Flux 0 or π in the Hubbard model on the two-leg ladder

Spin-½ electrons move on an infinite one-dimensional lattice with sites A and B in each cell. Each cell's bonds, with the far end's cell offset in brackets, are of two types:
  α (legs): A–A(1), B–B(1), with t = 1
  β (rungs): A–B, with t = 2
Each site has three bonds.

  H = −Σ_bonds t T_ij + Σ_sites U d_i,

with T_ij = Σ_σ (c†_iσ c_jσ + h.c.), n_i = n_i↑ + n_i↓ and d_i = n_i↑ n_i↓. Here U = 8. In a second model t has the opposite sign on A–A(1), in every cell. Which has the lower ground-state energy per site e, at n = 1/4, 1/2, 3/4, 1 and 5/4 electrons per site?

Bounds are rounded outwards (lower ones down, upper ones up), and a tiny safety margin can shift even round values. Gaps come from the printed numbers.

Only the product of signs around a ring matters. The mean diagonal element of the k-th power of the matrix −t_ij sums closed walks of k steps. For k = 2 to 6 it is 6, 0, 70, 0 and 924 in the first model, and 6, 0, 38, 0 and 252 in the second, so rings of four sites tell them apart.

Lower bounds come from Anderson's argument. In a symmetry-averaged state equivalent terms have equal means, so one cell of H − μ Σ n_i has the same mean as any cluster operator h with the same total coefficient for each type of term. That mean is at least the lowest level of h over all particle numbers. All sites are equivalent. In the second model the symmetries may change signs of c, so within a type a hopping on a reversed bond counts with a minus sign. The coefficients are optimized on the sites A0 B0 A1 B1, and then on A0 B0 A1 B1 A2 B2 A3 B3, there with T_ij and S_i·S_j allowed on further pairs (S_i the spin at i), in 8 s a point. Sites are named by position, so B1 is site B of cell 1. Upper bounds are from matrix-product states of bond dimension up to 56. The gap between the two is given relative to the energy that the upper bound gains over uncorrelated sites, filled at random so as to minimize just the on-site terms.

For the first model at n = 3/4, with sites numbered from 1 as listed, the coefficients on four sites, at μ = 1.316, round to
  h = −2(T_13 + T_24)/2 − 2(T_12 + T_34)/2 + 16(d_1 + d_2 + d_3 + d_4)/4 − 2.632(n_1 + n_2 + n_3 + n_4)/4.
With 0, 1, 2, … electrons the lowest levels are about 0.00, −2.66, −4.735, −4.726, −4.735, −2.04, 0.63, 5.39, 10.74. The proved minimum gives e ≥ [−4.7348 + 1.316 × 1.5]/2 ≥ −1.381.

For the second, the coefficients on four sites, at μ = 0, round to
  h = T_13 − T_24 − 2(T_12 + T_34)/2 + 8(d_1 + d_3)/2 + 8(d_2 + d_4)/2.
The levels are about 0.00, −1.41, −2.83, −2.998, −2.72, 1.00, 5.17, 10.59, 16.00. The proved minimum gives e ≥ −2.9980/2 = −1.499.

The table's other lower bounds, including all those on 8 sites, come from separate certificates that are not shown. Unless stated otherwise, what follows uses the better lower bound in each row.
n | model | lower bound, 4 sites | lower bound, 8 sites | upper bound | uncorrelated sites | gap
1/4 | first | −1.001 | −0.940 | −0.890 | 0 | 5.6%
1/4 | second | −0.708 | −0.708 | −0.673 | 0 | 5.2%
1/2 | first | −1.710 | −1.429 | −1.364 | 0 | 4.8%
1/2 | second | −1.415 | −1.249 | −1.216 | 0 | 2.7%
3/4 | first | −1.381 | −1.335 | −1.284 | 0 | 4.0%
3/4 | second | −1.499 | −1.327 | −1.258 | 0 | 5.5%
1 | first | −1.052 | −0.896 | −0.888 | 0 | 0.90%
1 | second | −1.361 | −1.060 | −1.052 | 0 | 0.76%
5/4 | first | 0.619 | 0.665 | 0.716 | 2.000 | 4.0%
5/4 | second | 0.501 | 0.673 | 0.742 | 2.000 | 5.5%

The second energy minus the first lies, at
  n = 1/4: between −0.708 + 0.890 = 0.182 and −0.673 + 0.940 = 0.267, so the first model is lower.
  n = 1/2: between −1.249 + 1.364 = 0.115 and −1.216 + 1.429 = 0.213, so the first model is lower.
  n = 3/4: between −1.327 + 1.284 = −0.043 and −1.258 + 1.335 = 0.077, so these bounds do not decide. The trial energies differ by 0.026.
  n = 1: between −1.060 + 0.888 = −0.172 and −1.052 + 0.896 = −0.156, so the second model is lower.
  n = 5/4: between 0.673 − 0.716 = −0.043 and 0.742 − 0.665 = 0.077, so these bounds do not decide. The trial energies differ by 0.026.
The 4-site bounds already decide n = 1/4. By continuity the two energies cross between n = 1/2 and 1.